17 particles with the Coulomb repulsion 1/r in a periodic 3D cell

17 identical classical particles lie in a periodic cell of volume 17, which is a cube. They and their images interact by v(r) = 1/r, in a uniform neutralizing background. Enclose e₀, the least value of the energy per particle e.

Bounds, including those on the frustration, are rounded outwards (lower ones down, upper ones up). Gaps come from the printed bounds.

The edges are 2.571, 2.571, 2.571, and the wave exp(2πik·x) with indices (n₁ n₂ n₃) has k² = q/6.611, where q = n₁² + n₂² + n₃². Take Ewald's split v = s + w with s = erfc(√π r)/r, and let a hat denote the Fourier transform. Then e = b + ½ Σ s(r) + ½ Σ m ŵ(k). The first sum is over a particle's partners and images, averaged over particles, and the second over k ≠ 0, with m = |Σ exp(2πik·x)|²/289. The constant is b = [−ŝ(0) − w(0)]/2 = −1.5. Both sums are nonnegative, and a particle's own images give 1.35×10⁻¹⁰, so e₀ ≥ −1.5000.

A Bravais lattice fits if its reciprocal basis has integer indices with determinant ±17. The best found are:
basis | q | first three r (partners) | ½ Σ s | ½ Σ m ŵ | e, at most
(1 −1 −2) (2 −1 1) (2 2 −1) | 6, 6, 9 | 0.895 (2), 1.07 (2), 1.101 (2) | 0.04295 | 0.04730 | −1.40975
(1 0 2) (2 −1 −2) (2 2 −1) | 5, 9, 9 | 0.968 (2), 1.015 (2), 1.026 (2) | 0.0396 | 0.0507 | −1.4097
(1 0 2) (2 −1 −1) (1 3 0) | 5, 6, 10 | 0.828 (2), 1.059 (2), 1.162 (2) | 0.05874 | 0.06391 | −1.3773
(1 0 2) (1 2 −1) (3 −1 −1) | 5, 6, 11 | 0.815 (2), 1.111 (2), 1.181 (2) | 0.0616 | 0.0648 | −1.3736
The best of 304 numerical descents is lower by 0.02361. A particle's nearest partners average 0.12 at 0.91, 0.24 at 0.93, 0.24 at 0.97, 0.35 at 1.00–1.01, 0.47 at 1.02 and 0.71 at 1.04–1.05, and its verified energy gives e₀ ≤ −1.43336.

Following Delsarte and Yudin, move a function g(x) = Σ g_k cos(2πk·x)/17 from the first sum to the second. Both stay nonnegative if g lies below s summed over images and g_k ≥ −ŵ(k), and the bound rises by [g₀ − g(0)]/2. Linear programs find g, and Taylor bounds on boxes prove the inequality. Gaps are relative to the 0.0666 between b and the upper bound. Unused waves have g_k = 0, so their ½ Σ m ŵ is dropped, which is listed for the best trial on the same scale. The relaxed (dual) optimum can give an unused wave an impossible m ≤ −0.002, and the first with k² < 5.5 is named.
q up to | waves | lower bound | gap | dropped | violated | seconds
2 | 18 | −1.4937 | 91% | 50% | m(1 1 1) = −0.53 | 0.2
4 | 32 | −1.4794 | 69% | 50% | m(2 1 0) = −0.16 | 0.2
8 | 92 | −1.4659 | 49% | 5.9% | m(3 1 1) = −0.13 | 0.4
16 | 256 | −1.4451 | 18% | under 0.1% | m(4 1 1) = −0.17 | 0.6
24 | 484 | −1.44408 | 16% | under 0.1% | m(5 0 0) = −0.0069 | 0.9
32 | 750 | no gain | – | under 0.1% | m(4 3 3) = −0.0090 | 0.6
So −1.44408 ≤ e₀ ≤ −1.43336.

Some waves of the best certificate, with m averaged over those related by symmetry (uncertified; 0 means zero within the solvers' tolerance):
indices | number | q | k | ŵ | ŵ + g_k | m, relaxed | m, trial
(1 0 0) | 6 | 1 | 0.389 | 1.31 | 1.31 | 0 | 1×10⁻⁵
(1 1 0) | 12 | 2 | 0.550 | 0.407 | 0.392 | 0 | 0.0010
(1 1 1) | 8 | 3 | 0.674 | 0.169 | 0.145 | 0 | 0.0002
(2 0 0) | 6 | 4 | 0.778 | 0.0786 | 0.0536 | 0 | 0.00088
(2 1 0) | 24 | 5 | 0.870 | 0.0391 | 0.0174 | 0 | 0.0022
(2 1 1) | 24 | 6 | 0.953 | 0.0203 | 0.0022 | 0 | 0.026
(2 2 0) | 12 | 8 | 1.100 | 0.00588 | 0 | 0.67 | 0.62
(2 2 1) | 24 | 9 | 1.167 | 0.00325 | 0 | 0.082 | 0.037
(3 0 0) | 6 | 9 | 1.167 | 0.00325 | 0 | 0.0099 | 0.024
(3 1 0) | 24 | 10 | 1.230 | 0.00182 | 0 | 0.10 | 0.067
(3 1 1) | 24 | 11 | 1.290 | 0.00103 | 0.00062 | 0 | 0.037
Over all waves, and from unrounded values, the trial's ½ Σ (ŵ + g_k) m is 61% of the gap, with 22% from (1 1 0), and its pairs' s − g is the rest.

The infinite bcc crystal has e = −1.44423. This cell provably frustrates it, by between 0.00015 and 0.011 per particle.